Raising a lower bound with batches of operators: 4 electrons in 6 orbitals of Ti(CH₂)₂

Ti(CH₂)₂, bent to 120°. Its heavy atoms lie in the xz plane. Bond lengths in Å: Ti–C2, Ti–C5 1.89. We keep 4 electrons in 6 localized RHF/def2-SVP orbitals, and freeze the other 34. Filled in the mean field: 1 = π(Ti–C2), 2 = π(Ti–C5). Empty: 3 = sd(Ti), 4 = σ*(C2–Ti–C5), 5 = dxy(Ti), 6 = σ*′(C2–Ti–C5).

Let a_p and b_p remove an up and a down electron from orbital p, and E_pq = a_p†a_q + b_p†b_q. Then H = Σ h_pq E_pq + ½ Σ (pq|rs) (E_pq E_rs − δ_qr E_ps) is defined by these rounded integrals, with h_pq = h_qp and (pq|rs) = (qp|rs) = (rs|pq). Any others are set to zero. That can drop small repulsion integrals. With that and the rounding, this H is only a model of the active space. Energies are in millihartree.
h11 = −1156, h22 = −1156, h33 = −1128, h44 = −1095, h55 = −1255, h66 = −1045, h12 = −17, h13 = 16, h14 = −79, h16 = −68, h23 = 16, h24 = −79, h26 = 68, h34 = −103
(11|11) = 398, (11|22) = 241, (11|33) = 299, (11|44) = 333, (11|55) = 359, (11|66) = 347, (22|22) = 398, (22|33) = 299, (22|44) = 333, (22|55) = 359, (22|66) = 347, (33|33) = 406, (33|44) = 380, (33|55) = 473, (33|66) = 344, (44|44) = 431, (44|55) = 470, (44|66) = 392, (55|55) = 646, (55|66) = 433, (66|66) = 417
(13|13) = 6, (14|14) = 40, (15|15) = 9, (16|16) = 64, (23|23) = 6, (24|24) = 40, (25|25) = 9, (26|26) = 64, (34|34) = 29, (35|35) = 13, (36|36) = 8, (45|45) = 16, (46|46) = 44, (56|56) = 13
(11|14) = −10, (11|16) = −19, (11|23) = −9, (11|24) = 44, (11|26) = −48, (11|34) = 28, (11|46) = 45, (22|13) = −9, (22|14) = 44, (22|16) = 48, (22|24) = −10, (22|26) = 19, (22|34) = 28, (22|46) = −45, (33|12) = −7, (33|14) = 52, (33|16) = 62, (33|24) = 52, (33|26) = −62, (33|34) = 59, (44|14) = 55, (44|16) = 56, (44|24) = 55, (44|26) = −56, (44|34) = 59, (55|12) = −11, (55|14) = 75, (55|16) = 93, (55|24) = 75, (55|26) = −93, (55|34) = 82, (66|14) = 28, (66|16) = 29, (66|24) = 28, (66|26) = −29, (66|34) = 44
(12|16) = −8, (12|26) = 8, (14|16) = 43, (14|24) = 13, (14|26) = −14, (14|34) = 17, (14|46) = −13, (15|45) = 6, (15|56) = 7, (16|24) = 14, (16|26) = −21, (16|34) = 17, (16|46) = −25, (24|26) = −43, (24|34) = 17, (24|46) = 13, (25|45) = 6, (25|56) = −7, (26|34) = −17, (26|46) = −25, (35|45) = 6

E₀ is the lowest energy of this finite-basis H for 4 electrons with total spin 0. ⟨H⟩ is linear in the moments γ_pq = ⟨E_pq⟩ and Γ(pq|rs) = ⟨E_pq E_rs⟩ − δ_qr γ_ps, the spin-free one- and two-electron reduced density matrices (RDMs). As H is real, we can take the state to be real, with γ_pq = γ_qp and Γ(pq|rs) = Γ(rs|pq) = Γ(qp|sr). Minimizing ⟨H⟩ over all values of the moments that meet a chosen set of necessary conditions is a semidefinite program, and gives a lower bound (the variational 2-RDM method, or bootstrap).

Our operators are the excitations E_pq, the triplet excitations M_pq = √6 b_p†a_q, the singlet pairs S_pq = b_q a_p + b_p a_q, the triplet pairs T_pq = √6 a_q a_p, the hole pairs S† and T†, and c_p = √2 a_p and c†. The square roots only clear fractions. Averaging a state over all directions of its spin leaves γ and Γ unchanged, so we always do so, for trial states too. Then γ and Γ determine the averages of our operators' products.

The N-representability conditions that we impose are:
- Sum rules, two for the number of electrons and one for the total spin: Σ γ_pp = 4, Σ_r Γ(pq|rr) = 3γ_pq and Σ_r Γ(pr|rq) = 0.
- Box bounds: 0 ≤ γ_pp ≤ 2, 0 ≤ Γ(pp|qq) ≤ 4, and any other γ is within ±1 and Γ within ±2.
- ⟨A†A⟩ ≥ 0 for each single operator A above.
- The square O†O has ⟨O†O⟩ ≥ 0 for every real combination O of the operators in a chosen basis, so that their moment matrix ⟨A†B⟩ is positive semidefinite. It has a block for each type of operator, and the constant 1 counts as type E. Complete blocks give the P (S, T), Q (S†, T†) and G (E, M) conditions.

This H is small enough to diagonalize, so we do that first. To make a trial state, we take the main kets of the exact lowest state, and optimize and round their amplitudes. This trial state, which we don't normalize, gives an upper bound. In its kets, pq creates the singlet pair a_p†b_q† + a_q†b_p†, and pp creates a_p†b_p†.
ψ = 100|11 22⟩ − 12|11 44⟩ − 12|22 44⟩ + 11|11 46⟩ − 11|11 66⟩ + 11|13 22⟩ − 11|22 46⟩ − 11|22 66⟩ + 10|11 23⟩ + 7|11 24⟩ + 7|14 22⟩ + 5|44 66⟩ − 4|12 66⟩ + 3|11 36⟩ − 3|22 36⟩ − 2|11 34⟩ + 2|12 44⟩ + 2|14 26⟩ − 2|16 24⟩ − 2|22 34⟩ + |13 26⟩
Its energy is U ≈ −2912.922, and its correlation energy, counted from its first ket, is 49. The orbitals hold 1.87, 1.87, 0.04, 0.12, 0.00 and 0.10 electrons. By the gap we mean U minus the lower bound, and by a gain or loss a rise or fall of the lower bound. We also solve with complete blocks beforehand, and use that bound and E₀ to judge our progress and decide when to stop.

We start from the 60 operators that come nearest to annihilating ψ, and add 18 by a quick search that, after each solve, takes the candidate with the highest estimated gain per operator. That gives this basis:
Block E: all but E12, E21, E31, E32, E36, E41, E42, E51, E52, E54, E56, E61, E62, E64 and E66
Block M: M11, M13, M15, M22, M23, M25, M35, M43, M45, M53, M55, M56, M63, M65
Block S: all but S11, S13, S14, S16, S22, S23, S24, S26 and S46
Block S†: all but S13†, S15†, S23†, S25†, S34†, S35†, S36†, S45† and S56†
Block T: all but T13, T14, T16, T23, T24 and T26
Block T†: T12†, T14†, T16†, T24†, T26†
Block c: c3, c5
Block c†: c1†, c2†
The bound is then −3105.0.

For a large molecule, one solve for each operator is too slow, so here we add batches of up to 6. A candidate is an operator or small group that would give its block a negative eigenvalue at the minimizer, and its square is that of the lowest eigenvector. In each round we shortlist up to 80 candidates, by cheap estimates that use ψ. Choices are made before rounding, and ties or very near ties are broken arbitrarily. Gains, losses and computed bounds follow from the rounded gaps, so a very small gain or loss shows as zero. Moments, matrix entries, weights and other diagnostics are each rounded from unrounded values, so they can disagree in the last digits, or show as zero when small. Numbers are computed in floating point unless they are called proved. Proved bounds are rounded outwards, and the windows between them come from the printed numbers, as do percentages. By the minimizer we mean the optimal moments, taken near their analytic centre if they aren't unique.

If a square averages to −v at the minimizer, forcing it up to zero should raise the bound by about kv²/2, where k is its stiffness. A new operator often gains more than that, since it allows other squares too. One extra solve gives the stiffness of every square: 1/k = gᵀ(∇²Φ)⁻¹g, where g is the gradient of that average with respect to the independent moments, and Φ = −μ Σ log det is the interior-point solver's barrier, summed over the blocks and scalar inequalities, at the central path's point with μ = gap/200.

Candidates can overlap, if they push the minimizer the same way. With C_ij = g_iᵀ(∇²Φ)⁻¹g_j, the overlap of two is C_ij/√(C_ii C_jj), and a batch's joint estimate is the maximum of w·v − wᵀCw/2 over weights w ≥ 0. We fill batches in several ways: by violation per operator, by estimate per operator, by whatever adds most to the joint estimate per operator, and by estimate within each of the two most promising blocks, if that gives a full batch that is new. To offset the factors √6, we divide the violations in blocks M, T and T† by 3 before comparing them. We then solve again for each batch and keep the best. The gains of single candidates and pairs are shown only for comparison, and the pairs are mostly those with the lowest and highest overlaps.

The dual solution is a certificate: it writes ⟨H⟩ as the bound plus nonnegative terms, such as weighted squares. A term's slack is its value in ψ, so the slacks add up to the gap and show where the bound, or ψ, falls short. In a tight certificate, an operator's square can therefore have a large weight only if the operator nearly annihilates ψ. A certificate's split into squares isn't unique, so squares that we quote in different places can come from different splits.

Round 1. The gap is 192.1.
Terms with most slack, taking at most one from each block: the square of E26 − E16 − 0.81 E34 − 0.79 E24 + … with weight 23 has 46; the square of S11† + 0.99 S22† + 0.88 S66† − 0.7 S14† + … with weight 19 has 40; the square of T46 − 0.32 T12 + … with weight 43 has 19.
The candidates in any of the batches:
add | lowest eigenvector of the enlarged matrix | eigenvalue −v | eigenvector's square in ψ | k | kv²/2 | gain
E36 | 0.7 E36 − 0.5 E16 − 0.5 E26 + 0.1 E13 + … | −1.8 | 0.06 | 6.7 | 11 | 9.9
E41 | 0.5 E41 + 0.4 E14 − 0.4 E46 + 0.3 E16 + … | −0.61 | 0.47 | 47 | 8.7 | 18.9
E42 | 0.5 E42 + 0.4 E24 + 0.4 E46 − 0.3 E26 + … | −0.61 | 0.46 | 47 | 8.7 | 18.9
E54 | 0.7 E54 + 0.5 E15 + 0.5 E25 + … | −0.66 | 0.051 | 42 | 9.1 | 8.6
E61 | 0.6 E61 + 0.4 E16 − 0.3 E23 + 0.3 E14 + … | −0.80 | 0.69 | 28 | 9.0 | 23.2
E62 | 0.6 E62 + 0.4 E26 + 0.3 E13 − 0.3 E24 + … | −0.80 | 0.71 | 28 | 9.0 | 23.2
M54 | 0.7 M54 − 0.5 M15 − 0.5 M25 + … | −2.0 | 0.15 | 5.9 | 12 | 9.3
S11, S22 | 0.6 S66 + 0.5 S44 + 0.4 S55 + 0.4 S11 + … | −1.5 | 0.47 | 67 | 75 | 38.1
S13, S23 | 0.5 S13 + 0.5 S23 + 0.5 S44 + 0.4 S33 + … | −1.5 | 0.04 | 6.9 | 7.8 | 7.3
S14 | 0.7 S14 + 0.6 S55 − 0.3 S66 + 0.1 S34 + … | −1.3 | 0.06 | 7.9 | 6.7 | 6.5
S16 | 0.7 S16 − 0.6 S36 + 0.2 S33 + 0.1 S66 + … | −1.1 | 0.05 | 4.3 | 2.6 | 4.0
S24 | 0.7 S24 + 0.6 S55 − 0.3 S66 + 0.1 S34 + … | −1.3 | 0.06 | 7.9 | 6.7 | 6.5
S26 | 0.7 S26 − 0.6 S36 − 0.2 S33 − 0.1 S66 + … | −1.1 | 0.04 | 4.3 | 2.6 | 4.0
S36† | 0.6 S36† − 0.5 S16† − 0.5 S26† − 0.1 S46† + … | −1.5 | 1.1 | 4.1 | 4.6 | 3.9
Some pairs of them:
one | other | overlap | gain from both
E36 | S36† | 0.85 | 9.9
E54 | M54 | 0.84 | 9.3
E54 | S11, S22 | 0.23 | 39.7
S14 | S24 | −0.32 | 17.5
The batches:
filled by | candidates | sum of estimates | joint estimate | gain
most violated | E36; S36†; S14; S24; S16; S26 | 34.2 | 29 | 44.8
highest estimates | S11, S22; M54; E36; E54; E61 | 116.1 | 90 | 71.5
best joint estimate | S11, S22; E36; E41; E42; S14 | 110.1 | 102 | 87.8
block S only | S11, S22; S14; S24; S13, S23 | 96.2 | 93 | 74.8
block E only | E36; E54; E61; E62; E41; E42 | 55.5 | 45 | 115.8
We keep E36, E41, E42, E54, E61 and E62. The new certificate has E62 in the square of E26 − 0.74 E24 − 0.73 E46 + 0.57 E62 + …, with weight 34, and its cross terms with E62 supply 38 of the coefficient 64 of Γ(26|26) in ⟨H⟩.

Round 2. The gap is 76.3.
The off-diagonal moments that lower the minimizer's energy most, relative to ψ, are Γ(16|33) = −0.20 (−0.01 in ψ; coefficient 124 in ⟨H⟩, counting every term with this moment), Γ(26|33) = 0.20 (0.01 in ψ; coefficient −124 in ⟨H⟩) and Γ(16|22) = −0.23 (−0.05 in ψ; coefficient 96 in ⟨H⟩).
The candidates in any of the batches:
add | eigenvector | −v | in ψ | k | kv²/2 | gain
E12 | 0.6 E12 − 0.6 E16 − 0.2 E33 + 0.2 E62 + … | −0.54 | 0.14 | 25 | 3.6 | 10.1
E21 | 0.6 E21 + 0.6 E26 − 0.2 E33 − 0.2 E61 + … | −0.54 | 0.14 | 25 | 3.6 | 10.1
E64 | 0.6 E64 − 0.4 E14 + 0.4 E24 − 0.2 E16 + … | −0.49 | 0.031 | 15 | 1.8 | 21.7
S11 | 0.5 S44 + 0.4 S66 + 0.4 S55 + 0.4 S11 + … | −0.43 | 0.38 | 16 | 1.5 | 5.1
S11, S22 | 0.5 S44 + 0.4 S66 + 0.4 S55 + 0.3 S34 + … | −0.74 | 0.41 | 17 | 4.7 | 11.9
S14 | 0.7 S14 − 0.6 S66 + 0.2 S55 + 0.2 S34 + … | −0.36 | 0.092 | 17 | 1.1 | 1.9
S16 | 0.8 S16 − 0.3 S12 + 0.3 S36 + 0.2 S66 + … | −0.35 | 0.21 | 45 | 2.8 | 5.4
S22 | 0.5 S44 + 0.4 S66 + 0.4 S55 + 0.4 S22 + … | −0.43 | 0.38 | 16 | 1.5 | 5.1
S24 | 0.7 S24 − 0.6 S66 + 0.2 S55 + 0.2 S34 + … | −0.36 | 0.092 | 17 | 1.1 | 1.9
S26 | 0.8 S26 + 0.3 S12 + 0.3 S36 − 0.2 S66 + … | −0.35 | 0.22 | 45 | 2.8 | 5.4
S13† | 0.7 S12† − 0.5 S13† + 0.3 S14† − 0.3 S33† + … | −0.37 | 0.24 | 1.8 | 0.1 | 1.4
T13, T23 | 0.6 T13 − 0.6 T23 − 0.5 T36 − 0.3 T12 + … | −0.46 | 0.24 | 13 | 1.4 | 1.7
T14 | 0.7 T14 − 0.6 T46 + 0.2 T34 − 0.03 T12 + … | −0.42 | 0.082 | 40 | 3.5 | 4.5
T16 | 0.9 T16 − 0.3 T34 + 0.3 T36 + 0.2 T46 + … | −0.14 | 0.12 | 50 | 0.5 | 0.9
T24 | 0.7 T24 + 0.6 T46 + 0.2 T34 + 0.03 T12 + … | −0.42 | 0.082 | 40 | 3.5 | 4.5
T26 | 0.9 T26 + 0.3 T34 + 0.3 T36 + 0.2 T46 + … | −0.14 | 0.12 | 50 | 0.5 | 0.9
Some pairs of them:
one | other | overlap | gain from both
E12 | S13† | 0.36 | 12.0
E21 | S22 | 0.02 | 13.9
E21 | T13, T23 | 0.34 | 10.1
E64 | S14 | −0.36 | 24.5
The batches:
filled by | candidates | sum of estimates | joint estimate | gain
most violated | E12; E21; E64; S11; S22; S13† | 12.1 | 16 | 42.8
highest estimates | E12; E21; T14; T24; S16; S26 | 19.8 | 20 | 26.9
best joint estimate | E12; E21; S11, S22; T14; T24 | 18.9 | 24 | 32.1
block S only | S16; S26; S11, S22; S14; S24 | 12.5 | 14 | 35.5
block T only | T14; T24; T13, T23; T16; T26 | 9.4 | 12 | 23.2
We keep E12, E21, E64, S11, S22 and S13†. The new certificate has E64 in the square of E64 − 0.88 E16 − 0.86 E26 + 0.57 E24 + …, with weight 19, and its cross terms with E64 supply 21 of the coefficient 26 of Γ(24|46) in ⟨H⟩.

Round 3. The gap is 33.5.
Slack in each block or other part of the certificate, leaving out any that rounds to zero: box bounds 1.1, single operators 3.2, E 24.0, M 0.4, S 2.2, S† 2.6.
Terms with most slack: the square of E34 + 0.95 E16 − 0.92 E26 + 1.77 + … with weight 20 has 8; the square of S66 + 0.67 S55 + 0.44 S44 + 0.29 S22 + … with weight 11 has 1.7.
Off the diagonal, the energy is lowered most by γ34 = 0.14 (0.05 in ψ; coefficient −206 in ⟨H⟩), Γ(26|33) = 0.13 (0.01 in ψ; coefficient −124 in ⟨H⟩) and Γ(16|33) = −0.13 (−0.01 in ψ; coefficient 124 in ⟨H⟩).
The candidates in any of the batches:
add | eigenvector | −v | in ψ | k | kv²/2 | gain
E31 | 0.4 E26 + 0.4 E21 − 0.4 E22 + 0.4 E31 + … | −0.25 | 0.27 | 61 | 1.9 | 2.5
E32 | 0.5 E16 + 0.4 E11 − 0.4 E32 + 0.3 E36 + … | −0.22 | 0.24 | 53 | 1.3 | 2.1
S13 | 0.6 S33 + 0.4 S44 + 0.4 S13 + 0.4 S34 + … | −0.16 | 0.023 | 33 | 0.4 | 1.0
S14 | 0.7 S14 − 0.5 S36 + 0.3 S44 + 0.2 S55 + … | −0.29 | 0.075 | 35 | 1.5 | 2.2
S16 | 0.7 S16 + 0.5 S36 − 0.3 S34 − 0.3 S33 + … | −0.22 | 0.071 | 23 | 0.6 | 1.4
S24 | 0.7 S24 + 0.5 S36 + 0.3 S44 − 0.3 S33 + … | −0.28 | 0.070 | 36 | 1.4 | 2.1
S26 | 0.7 S26 + 0.4 S34 + 0.3 S33 + 0.3 S36 + … | −0.15 | 0.066 | 22 | 0.2 | 0.9
S46 | 0.8 S46 + 0.5 S36 − 0.2 S22 + 0.2 S11 + … | −0.24 | 0.10 | 42 | 1.2 | 1.8
S23† | 0.6 S12† − 0.6 S23† − 0.4 S13† − 0.3 S33† + … | −0.39 | 0.21 | 24 | 1.8 | 2.6
T13, T23 | 0.6 T13 − 0.5 T36 − 0.4 T23 − 0.3 T12 + … | −0.24 | 0.31 | 16 | 0.5 | 0.6
T14 | 0.8 T14 + 0.4 T34 − 0.4 T36 − 0.3 T46 + … | −0.16 | 0.10 | 55 | 0.7 | 0.9
T16, T26 | 0.7 T16 − 0.6 T26 − 0.4 T34 + 0.09 T36 + … | −0.24 | 0.061 | 65 | 1.9 | 3.5
T24 | 0.8 T24 + 0.4 T34 + 0.3 T46 + 0.3 T36 + … | −0.15 | 0.10 | 60 | 0.7 | 0.8
Some pairs of them:
one | other | overlap | gain from both
E31 | T13, T23 | 0.59 | 2.5
E32 | S46 | 0.16 | 4.0
E32 | T13, T23 | 0.63 | 2.1
T13, T23 | T16, T26 | −0.16 | 4.6
The batches:
filled by | candidates | sum of estimates | joint estimate | gain
most violated | S23†; S14; S24; E31; S46; E32 | 9.1 | 5.9 | 13.2
highest estimates | E31; S23†; S14; S24; E32; S46 | 9.1 | 5.9 | 13.2
best joint estimate | E31; S23†; S24; S14; T16, T26 | 8.5 | 7.5 | 10.7
block S only | S14; S24; S46; S16; S13; S26 | 5.3 | 4.6 | 14.7
block T only | T16, T26; T14; T24; T13, T23 | 3.8 | 4.0 | 13.7
We keep S13, S14, S16, S24, S26 and S46. To see why S46 and S11 go together, note that S46|22 46⟩ = S11|11 22⟩. These kets have amplitudes −11 and 100 in ψ, so they cancel in S46 + 0.11 S11. Its square averages to 0.044 in ψ, against 0.086 for S46 alone. The new certificate has S46 in the square of S46 + 0.22 S14 − 0.17 S24 + 0.12 S11 − 0.12 S22 + …, with weight 36, and its cross terms with S46 supply −17 of the coefficient −86 of Γ(24|26) in ⟨H⟩.

Round 4. The gap is 18.84.
Slack by part: E 12.8, S 4.8, S† 1.2.
Terms with most slack: the square of E26 − 0.95 E16 − 0.78 E14 − 0.76 E34 + … with weight 14 has 4.0; the square of S16 − 0.6 S14 + 0.48 S36 − 0.44 S34 + … with weight 11 has 1.4.
The candidates in any of the batches:
add | eigenvector | −v | in ψ | k | kv²/2 | gain
E31 | 0.6 E21 + 0.4 E36 − 0.3 E22 + 0.3 E31 + … | −0.12 | 0.12 | 89 | 0.64 | 1.46
E32 | 0.6 E12 − 0.4 E36 − 0.3 E11 + 0.3 E32 + … | −0.13 | 0.13 | 86 | 0.73 | 1.77
S23 | 0.6 S24 − 0.5 S23 + 0.4 S36 − 0.3 S34 + … | −0.13 | 0.062 | 56 | 0.47 | 0.95
S23† | 0.5 S23† − 0.4 S12† − 0.4 S11† + 0.4 S13† + … | −0.10 | 0.10 | 27 | 0.14 | 0.41
T13, T23 | 0.6 T23 − 0.6 T13 + 0.3 T46 + 0.3 T12 + … | −0.17 | 0.14 | 27 | 0.39 | 0.53
T14, T16 | 0.7 T16 + 0.7 T14 + 0.3 T34 − 0.07 T46 + … | −0.13 | 0.004 | 130 | 1.1 | 2.06
T24, T26 | 0.8 T26 − 0.6 T24 + 0.08 T46 − 0.07 T12 + … | −0.13 | 0.009 | 210 | 1.8 | 2.56
Some pairs of them:
one | other | overlap | gain from both
E31 | S23 | −0.27 | 2.58
E31 | T13, T23 | 0.60 | 1.84
E31 | T24, T26 | −0.04 | 4.05
E32 | T13, T23 | 0.67 | 2.15
The batches:
filled by | candidates | sum of estimates | joint estimate | gain
most violated | S23; E32; E31; S23†; T13, T23 | 2.37 | 1.7 | 4.70
highest estimates | T24, T26; E32; E31; T14, T16 | 4.27 | 3.1 | 7.26
best joint estimate | T24, T26; E31; S23; T14, T16 | 4.01 | 3.7 | 7.83
block T only | T24, T26; T14, T16; T13, T23 | 3.29 | 2.9 | 10.00
We keep T13, T14, T16, T23, T24 and T26.

Round 5. The gap is 8.84.
Slack by part: E 3.8, S 2.3, S† 0.7, T 2.0.
Terms with most slack: the square of E16 − 0.91 E26 + 0.69 E14 + 0.64 E24 + … with weight 47 has 1.8; the square of S66 − 0.49 S34 − 0.43 S14 + 0.33 S16 + … with weight 11 has 1.0; the square of T46 + 0.92 T26 + 0.51 T36 − 0.39 T16 + … with weight 6.1 has 0.8.
The candidates in any of the batches:
add | eigenvector | −v | in ψ | k | kv²/2 | gain
E31 | 0.4 E24 + 0.4 E21 − 0.4 E22 + 0.1 E31 + … | −0.011 | 0.036 | 650 | 0.04 | 0.12
E32 | 0.4 E11 − 0.4 E23 + 0.4 E16 − 0.1 E32 + … | −0.013 | 0.045 | 670 | 0.06 | 0.15
M12 | 0.8 M13 + 0.3 M12 + 0.3 M23 + 0.3 M22 + … | −0.073 | 0.064 | 29 | 0.08 | 0.12
M21, M31 | 0.7 M23 + 0.5 M11 + 0.4 M21 + 0.2 M13 + … | −0.081 | 0.10 | 15 | 0.05 | 0.08
M21, M31, M41 | 0.7 M23 + 0.5 M11 + 0.5 M21 + 0.2 M31 + … | −0.10 | 0.095 | 15 | 0.08 | 0.13
M24 | 0.6 M24 + 0.5 M13 + 0.4 M23 + 0.3 M22 + … | −0.055 | 0.046 | 8.4 | 0.01 | 0.02
M24, M62 | 0.7 M24 + 0.5 M13 + 0.4 M23 + 0.3 M22 + … | −0.084 | 0.021 | 7.7 | 0.03 | 0.04
S23 | 0.5 S33 + 0.5 S23 + 0.5 S44 − 0.3 S24 + … | −0.13 | 0.013 | 33 | 0.28 | 0.76
S23† | 0.6 S12† − 0.4 S23† − 0.4 S13† − 0.3 S11† + … | −0.081 | 0.072 | 19 | 0.06 | 0.17
S34† | 0.7 S22† + 0.4 S26† − 0.4 S24† − 0.08 S34† + … | −0.0062 | 0.016 | 700 | 0.01 | 0.04
Some pairs of them:
one | other | overlap | gain from both
M12 | M24 | 0.33 | 0.13
M12 | S23† | 0.49 | 0.22
M12 | S34† | −0.19 | 0.19
M24 | S23† | 0.47 | 0.19
The batches:
filled by | candidates | sum of estimates | joint estimate | gain
most violated | S23; S23†; M12; M24; M21, M31 | 0.48 | 0.32 | 0.93
highest estimates | S23; M12; S23†; E32; E31; S34† | 0.53 | 0.41 | 1.07
best joint estimate | S23; E32; E31; M21, M31, M41 | 0.46 | 0.43 | 1.05
block M only | M12; M21, M31, M41; M24, M62 | 0.19 | 0.14 | 0.28
We keep E31, E32, M12, S23, S23† and S34†.

With 30 operators added, the bound is −2920.69 and the gap is 7.77. We stop here, because little is left to gain in this way.

To judge what completing one block would gain, we can add up kv²/2 over the negative eigenvectors that it would have at the last minimizer:
block | lowest eigenvalue | Σ kv²/2 | gain
E | −0.00041 | <0.01 | 0.01
M | −0.071 | 0.18 | 0.43
S† | −0.0018 | 0.01 | 0.03
T† | 0.14 | 0 | 0.00
Completing every block, which gives all of P, Q and G, would leave a gap of 7.30. Adding the T1 and T2 conditions as well, ⟨O†O + OO†⟩ ≥ 0 for every cubic O, would leave 1.426.

The sum-of-squares certificate for the conditions that we chose, rounded to rational numbers and verified in exact arithmetic, proves E₀ ≥ −2920.69. These are some of its main squares:
weight | operator | slack
71 | E16 + 0.69 E14 + 0.41 E55 − 0.36 E26 + … | 1.4
61 | E26 − 0.73 E24 − 0.38 E46 − 0.33 E11 + … | 0.9
28 | S22† + 0.58 S26† − 0.41 S24† − 0.19 S46† + … | 0.3
28 | S11† − 0.58 S16† − 0.41 S14† + 0.19 S46† + … | 0.3
25 | T16 + 0.67 T14 − 0.33 T26 − 0.13 T13 + … | 0.3
17 | S66 + 0.31 S44 − 0.22 S24 − 0.22 S14 + … | 0.4
Since E16 takes an electron from the nearly empty σ*′(C2–Ti–C5), it nearly annihilates ψ, and its square averages to only 0.056 there.
Since E26 takes an electron from the nearly empty σ*′(C2–Ti–C5), it nearly annihilates ψ, and its square averages to only 0.056 there.
Note that S22†|11 46⟩ = 2 S46†|11 22⟩. These kets have amplitudes 11 and 100 in ψ, so they cancel in S22† − 0.22 S46†. Its square averages to 0.11 in ψ, against 0.19 for S22† alone.

With the trial state, we have proved −2920.69 ≤ E₀ ≤ −2912.92, a window of 7.77, or 16% of ψ's correlation energy. Our earlier diagonalization gave E₀ ≈ −2913.92, so the lower bound is off by 6.77 and the upper by 1.00.